Bounds on ground-state correlations in the Hubbard model with exchange on a chain with four-rings and three sites per cell at n = 1

Spin-½ electrons move on an infinite one-dimensional lattice with sites A, B and C in each cell. Each cell's bonds, with the far end's cell offset in brackets, are of three types:
  α: A–B
  β: B–C
  γ: A–B(1), B–A(1)
Coordination numbers are 3 for A, 4 for B, and 1 for C.

  H = Σ_bonds [−t T_ij + J S_i·S_j] + Σ_sites (U/2) q_i²,

with T_ij = Σ_σ (c†_iσ c_jσ + h.c.), q_i = n_i − 1 and S_i the spin at i. Here t = 1, J = −1 and U = 5. There is n = 1 electron per site, and e is the ground-state energy per site. What can be proved about ⟨q(A0)²⟩ and ⟨S(B0)·S(A1)⟩ and about other local means, in any ground state averaged over the translations and point symmetries of H? Sites are named by position, so B1 is site B of cell 1.

Bounds and proved ranges are rounded outwards (lower ends down, upper ends up). Percentages and ratios come from the printed numbers.

Averaging also over spin rotations and the particle–hole symmetry changes none of the means bounded here. The state's expectation values (moments) have the given density, and obey four more kinds of constraint. Minimizing and maximizing a mean over all symmetric moments that do so is a semidefinite program, whose dual certifies the range.

Positivity: ⟨O†O⟩ ≥ 0 for every O on one bond, and for all linear combinations of the following. Operators are taken from windows: those of radius 0 to 5, counted in bonds, around the site C0 hold 1, 2, 5, 9, 17 and 21 sites. The largest supplies c_i; b_i. That of radius 2 supplies S_i; {n_i, n_i²}; c_i c_i; c†_i c_j; c_i c_j; q_i c_j; S_i c_j; c†_i c_j c_j; S_i S_j; S_i c_l. Here a pair i, j is a bond; l is two bonds from i; b_iσ = (2n_i,−σ − 1)c_iσ. Adjoints and all spin components are included. Positivity is also imposed for all O on the sites A0 B0 C0 A1. These involve 833 moments and give e ≥ −0.4389.

Energy: a ground state lies below every trial state. Uncorrelated sites, filled at random so as to minimize just the on-site terms, have energy 0. A Hartree–Fock state (local spins up to 0.50, a net spin of 0.46 per site) gives e ≤ −0.3382. Matrix-product states of bond dimension 16, 40 and 100 give e ≤ −0.3405, −0.3449 and −0.3463, the last with Sᶻ = 1 per cell. So the moments' energy is held below −0.3463.

Stationarity: ⟨[H, O]⟩ = 0 for every number-conserving O. A search among O of low degree gave six independent equations with no new moments, raising the bound to −0.4387.

Stability: the state is a ground state of H − μN for some chemical potential μ, so ⟨O†[H − μN, O]⟩ ≥ 0. This is imposed for linear combinations of one-site operators from the window of radius 2. Particle–hole symmetry allows μ = 0, so they may add or remove particles. For Hermitian O it is the sum rule ⟨[O, [H, O]]⟩ ≥ 0:
  O = q(A0) gives ⟨T(A0,B0)⟩ + 2⟨T(A0,B1)⟩ ≥ 0;
  O = Sᶻ(A0) gives 0.25⟨T(A0,B0)⟩ + (2/3)⟨S(A0)·S(B0)⟩ + 0.5⟨T(A0,B1)⟩ + (4/3)⟨S(A0)·S(B1)⟩ ≥ 0.

The table has the proved ranges as constraints are added, and then as some are weakened again.
constraints | ⟨q(A0)²⟩ | ⟨S(B0)·S(A1)⟩ | seconds
single bonds and energy | 0.005 to 0.780 | −0.703 to 0.244 | 0.1
positivity and energy | 0.013 to 0.415 | −0.269 to 0.224 | 5
+ stationarity | 0.013 to 0.413 | −0.266 to 0.224 | 5
+ stability | 0.013 to 0.413 | −0.266 to 0.224 | 5
all four, with the mean-field ceiling −0.3382 | 0.005 to 0.424 | −0.279 to 0.240 | 5
no energy ceiling | 0.000 to 0.459 | −0.374 to 0.250 | 5
no energy ceiling and no stability | 0.000 to 1.000 | −0.442 to 0.250 | 3
For ⟨q(A0)²⟩, stationarity narrows the range hardly at all. With no ceiling it is 1.1 times as wide, and there stability cuts 54% of the range. For ⟨S(B0)·S(A1)⟩, stationarity narrows the range hardly at all. With no ceiling it is 1.3 times as wide, and there stability cuts 10% of the range.

With all constraints, and P_ij = c†_i↑ c†_i↓ c_j↓ c_j↑ + h.c., the proved ranges are these, beside uncertified values.
mean | bonds apart | proved range | best trial state | mean field
⟨q(A0)²⟩ | 0 | 0.013 to 0.413 | 0.147 | 0.076
⟨q(C0)²⟩ | 0 | 0.000 to 0.175 | 0.020 | 0.009
⟨q(B0)²⟩ | 0 | 0.021 to 0.412 | 0.150 | 0.077
⟨T(B0,A1)⟩ | 1 | 0.074 to 1.080 | 0.398 | 0.201
⟨T(B0,C0)⟩ | 1 | 0.005 to 1.228 | 0.136 | 0.063
⟨T(A0,B0)⟩ | 1 | 0.032 to 1.117 | 0.453 | 0.220
⟨S(B0)·S(A1)⟩ | 1 | −0.266 to 0.224 | 0.091 | 0.172
⟨S(A0)·S(B0)⟩ | 1 | −0.365 to 0.231 | 0.080 | 0.171
⟨S(B0)·S(C0)⟩ | 1 | −0.461 to 0.245 | 0.186 | 0.221
⟨S(A0)·S(C0)⟩ | 2 | −0.679 to 0.245 | 0.179 | 0.213
⟨S(A0)·S(A2)⟩ | 2 | −0.670 to 0.245 | 0.158 | 0.213
⟨q(B0) q(C0)⟩ | 1 | −0.122 to 0.010 | −0.005 | −0.002
⟨q(B0) q(A1)⟩ | 1 | −0.166 to 0.019 | −0.025 | −0.013
⟨q(A0) q(B0)⟩ | 1 | −0.165 to 0.082 | −0.031 | −0.015
⟨q(A0) q(A2)⟩ | 2 | −0.261 to 0.218 | −0.005 | −0.003
⟨P(B0,A1)⟩ | 1 | −0.014 to 0.144 | 0.025 | 0.013

The sign of the spin correlation is left open for ⟨S(B0)·S(A1)⟩, ⟨S(A0)·S(B0)⟩, ⟨S(B0)·S(C0)⟩, ⟨S(A0)·S(C0)⟩ and ⟨S(A0)·S(A2)⟩. The ranges exclude none of the mean-field values. The energy itself is known to 27% of the 0.3463 gained over the uncorrelated sites: −0.4387 ≤ e ≤ −0.3463.